Cutting an acyclic C₁₄H₁₆ anion into fragments: lower bounds in the extended Hubbard model

The neutral parent is C₁₄H₁₆, with the SMILES C=CC=CC(C=CC=C)=CC(=C)C=C. Its 14 carbons, numbered in that order, have one π orbital each, and the 13 bonds are 1–2–…–9, 10–11–12, 13–14, 5–10 and 11–13. The Hamiltonian is H = −Σ tᵢⱼhᵢⱼ + U Σ nᵢ↑nᵢ↓ + V Σ (nᵢ − 1)(nⱼ − 1), where hᵢⱼ = Σσ (c†ᵢσ cⱼσ + h.c.) hops along a bond. The hopping tᵢⱼ is 0.9 on 2–3, 4–5, 5–6, 7–8, 10–11 and 11–13, and 1.1 on the other bonds, with U = 4 and V = 1 on the bonds.

We bound E₀, the lowest energy of this finite lattice model with 15 π electrons, using interacting pieces of at most five atoms.

Bounds are rounded outwards (lower ones down, upper ones up). Gaps and percentages come from the printed numbers.

From above, the best determinant found gives −4.805 and a matrix-product state of bond dimension 200 gives E₀ ≤ −6.575, with a hopping energy of −15.0. For a lower bound, put xᵢ = nᵢ − 1 and qᵢ = xᵢ²/2. Since Σxᵢ = 1, the on-site terms equal 4Σqᵢ + 2, and any multiple μ(Σxᵢ − 1) can be subtracted. If H is cut into pieces, E₀ is at least the sum of their lowest eigenvalues, each taken over all electron numbers N and spins S (Anderson's bound).

Start with the bonds. Each term is shared equally among those of the 13 pieces that contain it. Here μ = 2.4, which leaves a constant of 4.4. Like pieces share a row.

piece | how many | N, S | energy ≥
−1.1h₁₂ + 4q₁ + 2q₂ − 2.4x₁ − 1.2x₂ + x₁x₂ | 3 | 2, 0 | −1.544
−0.9h₂₃ + 2(q₂ + q₃) − 1.2(x₂ + x₃) + x₂x₃ | 2 | 2, 0 | −1.369
−1.1h₃₄ + 2(q₃ + q₄) − 1.2(x₃ + x₄) + x₃x₄ | 2 | 2, 0 | −1.757
−0.9h₄₅ + 2q₄ + (4/3)q₅ − 1.2x₄ − 0.8x₅ + x₄x₅ | 4 | 2, 0 | −1.528
−1.1h₅,₁₀ + (4/3)q₅ + 2q₁₀ − 0.8x₅ − 1.2x₁₀ + x₅x₁₀ | 1 | 2, 0 | −1.919
−1.1h₁₁,₁₂ + (4/3)q₁₁ + 4q₁₂ − 0.8x₁₁ − 2.4x₁₂ + x₁₁x₁₂ | 1 | 2, 0 | −1.786

So E₀ ≥ 4.4 − 3×1.544 − 2×1.369 − 2×1.757 − 4×1.528 − 1.919 − 1.786 = −16.301. The pieces' ground states disagree: ⟨q₁₃⟩ is 0.177 in {13, 14} but 0.213 in {11, 13} (the symmetry-averaged trial state has 0.132). Moving a little of a term to the piece where it contributes the higher energy raises the sum.

The next table tunes the shares, then adds a free-electron piece that spans the whole graph (its minimum is −Σ|one-electron levels|), and then lets overlapping pieces trade terms Sᵢ·Sⱼ, xᵢxⱼ and longer hops that cancel in the sum. Each entry has its own tuned μ. A piece that lies inside a larger one is dropped.

pieces | how many | atoms in each | equal | tuned | free piece | trades | gap/hopping energy | seconds
bonds | 13 | 2 | −16.23 | −15.92 | −10.74 | −10.74 | 28% | 1.2
stars (an atom and its neighbours) | 10 | 3–4 | −9.44 | −8.01 | −8.01 | −7.94 | 9.1% | 2.7
connected triples | 14 | 3 | −10.32 | −8.74 | −8.57 | −8.43 | 12% | 3.4
connected sets of four | 16 | 4 | −9.94 | −7.58 | −7.58 | −7.35 | 5.2% | 8.6
bonds with all their neighbours | 9 | 4–5 | −9.10 | −7.31 | −7.31 | −7.12 | 3.6% | 6.7

For the bonds with all their neighbours, the three steps remove 71%, 0% and 8% of the equal shares' gap.

Here is a whole certificate on the bonds with all their neighbours, with the shares from the column “tuned” rounded. Here μ = 1.3, which leaves a constant of 3.3. Three pieces are left with no terms. Copies are images under the symmetry (1↔9, 2↔8, 3↔7, 4↔6). A piece's slack is its mean in the symmetry-averaged trial state less its bound.

piece | copies | N, S | energy ≥ | slack
−1.1h₁₂ − 0.9h₂₃ − 0.7h₃₄ + 4(q₁ + q₂) + 3.25q₃ + 1.25q₄ − 1.3(x₁ + x₂) − x₃ − 0.75x₄ + x₁x₂ + x₂x₃ + 0.55x₃x₄ | 2 | 5, 1/2 | −2.265 | 0.073
−0.4h₃₄ − 0.6h₄₅ − 0.3h₅₆ − 0.5h₅,₁₀ + 0.75q₃ + 2.35q₄ + 1.9q₅ + 0.4q₆ + 0.8q₁₀ − 0.3(x₃ + x₁₀) − 0.5x₄ − 0.6x₅ − 0.05x₆ + 0.45x₃x₄ + 0.6x₄x₅ + 0.4(x₅x₆ + x₅x₁₀) | 2 | 5, 1/2 | −1.473 | 0.221
−0.1h₅,₁₀ − 0.35(h₁₀,₁₁ + h₁₁,₁₂) − 0.15h₁₁,₁₃ + 0.2q₅ + 1.2q₁₀ + 1.05q₁₁ + 1.1q₁₂ + 0.1q₁₃ − 0.1x₅ − 0.45x₁₀ − 0.4x₁₁ − 0.35x₁₂ + 0.2(x₅x₁₀ + x₁₁x₁₂) + 0.35x₁₀x₁₁ + 0.1x₁₁x₁₃ | 1 | 5, 1/2 | −0.743 | 0.086
−0.55h₁₀,₁₁ − 0.75(h₁₁,₁₂ + h₁₁,₁₃) − 1.1h₁₃,₁₄ + 1.2q₁₀ + 2.95q₁₁ + 2.9q₁₂ + 3.9q₁₃ + 4q₁₄ − 0.25x₁₀ − 0.9x₁₁ − 0.95x₁₂ − 1.3(x₁₃ + x₁₄) + 0.65x₁₀x₁₁ + 0.8x₁₁x₁₂ + 0.9x₁₁x₁₃ + x₁₃x₁₄ | 1 | 5, 1/2 | −2.434 | 0.104

So E₀ ≥ 3.3 − 2×2.265 − 2×1.473 − 0.743 − 2.434 = −7.353. The slacks of all copies add up to 0.778, which is this certificate's gap, and 57% of that lies in the piece on {3, 4, 5, 6, 10} and its image. The best entry in the table of all the cuts gives −7.12 ≤ E₀ ≤ −6.575.